Ground-state positivity for a compass model on a square

Each site has a spin ½ with Pauli matrices X, Y, Z, and a string is a product of these. Without a trial state, bound ⟨O⟩ from below in every ground state, for
  H = Z₁Z₂ + X₁X₄ + X₂X₃ + Z₃Z₄
    O = −X₂X₃

Lower bounds are rounded down. Percentages come from the rounded numbers as printed.

No operator A can lower a ground state's energy E₀, so ⟨A†[H, A]⟩ = ⟨A†(H − E₀)A⟩ ≥ 0. Write Re for the Hermitian part. Squares have nonnegative means in any state. Take
  A₁ = 2Z₃ + iX₂Y₃
    [H, A₁] = −2Z₁Y₂Y₃ − 4iX₂Y₃ − 2Z₃ + 2X₂X₃Z₄
    Re(A₁†[H, A₁]) = −8 − 2Z₁Z₂ − 10X₂X₃ − 2Z₃Z₄
  A₂ = 9Y₂ − 4iZ₂X₃ + 4iZ₁X₂ + 4Y₂Z₃Z₄
    A₂†A₂ = 129 + 72X₂X₃ + 72Z₁Z₂ + 72Z₃Z₄ + 32Z₁Z₂Z₃Z₄
Let W = 36Re(A₁†[H, A₁]) + A₂†A₂, and compare it with O term by term:
operator | coefficient in W | in 288·O
X₂X₃ | 36·(−10) + 72 = −288 | −288
Z₁Z₂ | 36·(−2) + 72 = 0 | 0
Z₃Z₄ | 36·(−2) + 72 = 0 | 0
Z₁Z₂Z₃Z₄ | 32 | 0
1 | 36·(−8) + 129 = −159 | 0
So 288·O = W + 159 − 32Z₁Z₂Z₃Z₄. As ⟨W⟩ ≥ 0 and no string's mean exceeds 1 in size, ⟨O⟩ ≥ (159 − 32)/288 = 127/288 ≥ 0.4409.

Numerically (uncertified) the least mean is 0.707, of which the bound proves 62%.